Free energy of the spin-½ XY ferromagnet in a field on the rutile net at T = 3

The infinite rutile net has sites A to F in each cell (x,y,z). The bonds are A–B(1,0,0), A–C(0,−1,0), A–D, A–D(0,0,−1), A–E, A–E(0,0,−1), B–F, B–F(0,0,−1), C–F, C–F(0,0,−1), D–F(1,−1,0), E–F and their translates, where a bare letter means cell 0. Each site has Pauli matrices X, Y, Z, and H is the sum of −XᵢXⱼ − YᵢYⱼ over bonds and −2 Zᵢ over sites. Bound f = −T ln tr e^(−H/T) per site.

Bounds are rounded outwards (lower ones down, upper ones up). Gaps and their scale Δ come from the printed numbers, and Δ is rounded up.

Cover the lattice with copies of a tile of N sites. The product of their Gibbs states gives Nf ≤ −T ln tr e^(−H_tile/T) + ⟨cut bonds⟩ (Gibbs–Bogoliubov). For a lower bound, put bonds related by H's symmetries in one class, and divide each coupling in the tile by the share of its class that the tiles keep. H is then the mean of that tiling's symmetric images, and as f is concave in H, Nf is at least the scaled tile's free energy.

The tile 1 = A, 2 = C, 3 = D, 4 = E, 5 = F, 6 = B(1,0,0) has the trace e^(4) + e^(3.93) + e^(3.45) + e^(3.39) + e^(2.69) + … ≈ 320.5, and the cut bonds average zero, so f ≤ −2.8849. Scaling 1–3, 1–4, 2–5 by 8/3 and 4–5, 1–6 by 2 makes the trace e^(6.32) + e^(5.73) + e^(5.36) + e^(4.66) + e^(4.58) + … ≈ 1705.6, so f ≥ −3.7209.

These are the bounds from the most compact tiles found, with times that leave out that search.
N | bonds kept | f ≥ | f ≤ | time
6 | 5 of 12 | −3.7209 | −2.8849 | 0.02 s
12 | 14 of 24 | −3.4768 | −2.9637 | 3 s

Now order the sites by z, then y, then x, then letter. Give each a shield, a few earlier sites, and let h be its bonds to earlier sites plus its field. By strong subadditivity, f is at least the mean over sites of ⟨h⟩ − T[S(site and shield) − S(shield)]. Each term alone is at least −T ln λmax(R), where R is e^(−h/T) traced over the site.
A has the earlier neighbours C(0,−1,0), E(0,0,−1), D(0,0,−1), and R has eigenvalues 2.656 (×2), 2.762 (×2), 3.094, 3.425, 4.301, 4.421. Its shield then grows by F(1,−1,0).
B has the earlier neighbours A(−1,0,0), F(0,0,−1), and R has eigenvalues 2.461, 2.867, 3.083, 3.488. Its shield then grows by A, D(−1,0,0).
C has the earlier neighbour F(0,0,−1), and R has eigenvalues 2.656, 2.762. Its shield then grows by B, D(0,1,−1), E(0,1,−1).
D has the earlier neighbours A, F(1,−1,0), and R has eigenvalues 2.461, 2.867, 3.083, 3.488. Its shield then grows by F(0,−1,0), C.
E has the earlier neighbour A, and R has eigenvalues 2.656, 2.762. Its shield then grows by D, C, B.
F has the earlier neighbours E, C, B, and R has eigenvalues 2.656 (×2), 2.762 (×2), 3.094, 3.425, 4.301, 4.421. Its shield then grows by D(−1,0,0).
So −(1/2) ln(4.421 × 3.488 × 2.762 × 3.488 × 2.762 × 4.421) gives f ≥ −3.76. The Markov entropy decomposition instead minimizes that mean over density matrices that agree wherever their images under H's symmetries overlap, with shields grown to k sites. Its gap to the best tiling's f ≤ −2.9637 is given relative to Δ = 1.16, the most that the best lower bound lets f lie below −T ln 2.
k | unknown averages | f ≥ | gap/Δ | time
1 | 34 | −3.4104 | 39% | 0.5 s
2 | 34 | −3.3479 | 33% | 0.4 s
3 | 86 | −3.2777 | 27% | 0.7 s
4 | 516 | −3.2298 | 23% | 3 s

These are some uncertified averages in the density matrices that attain those bounds.
average | k = 1 | k = 2 | k = 4
⟨XX⟩ on A, B(1,0,0) | 0.360 | 0.353 | 0.291
⟨XX⟩ on A, D | 0.358 | 0.330 | 0.295
⟨Z⟩ on A | 0.330 | 0.334 | 0.361
⟨Z⟩ on B | 0.426 | 0.444 | 0.462
⟨XX⟩ on C(0,−1,0), E(0,0,−1) | 0.447 | 0.373 | 0.149
⟨XX⟩ on E(0,0,−1), D(0,0,−1) | 0.448 | 0.206 | 0.177
⟨XX⟩ on A(−1,0,0), F(0,0,−1) | 0.518 | 0.506 | 0.326

With translations as the only lattice symmetry, k = 3 gives −3.3302. For comparison, the high-temperature series −T ln 2 − 4T⁻¹ + (34/3)T⁻³ is no bound. It is set beside the bounds on f here.
T | k = 3 ≥ | tiles ≤ | series
12 | −8.664 | −8.577 | −8.645
6 | −4.828 | −4.659 | −4.773
3 | −3.278 | −2.963 | −2.993
3/2 | −2.884 | −2.370 | −0.348
3/4 | −2.886 | −2.205 | 21.011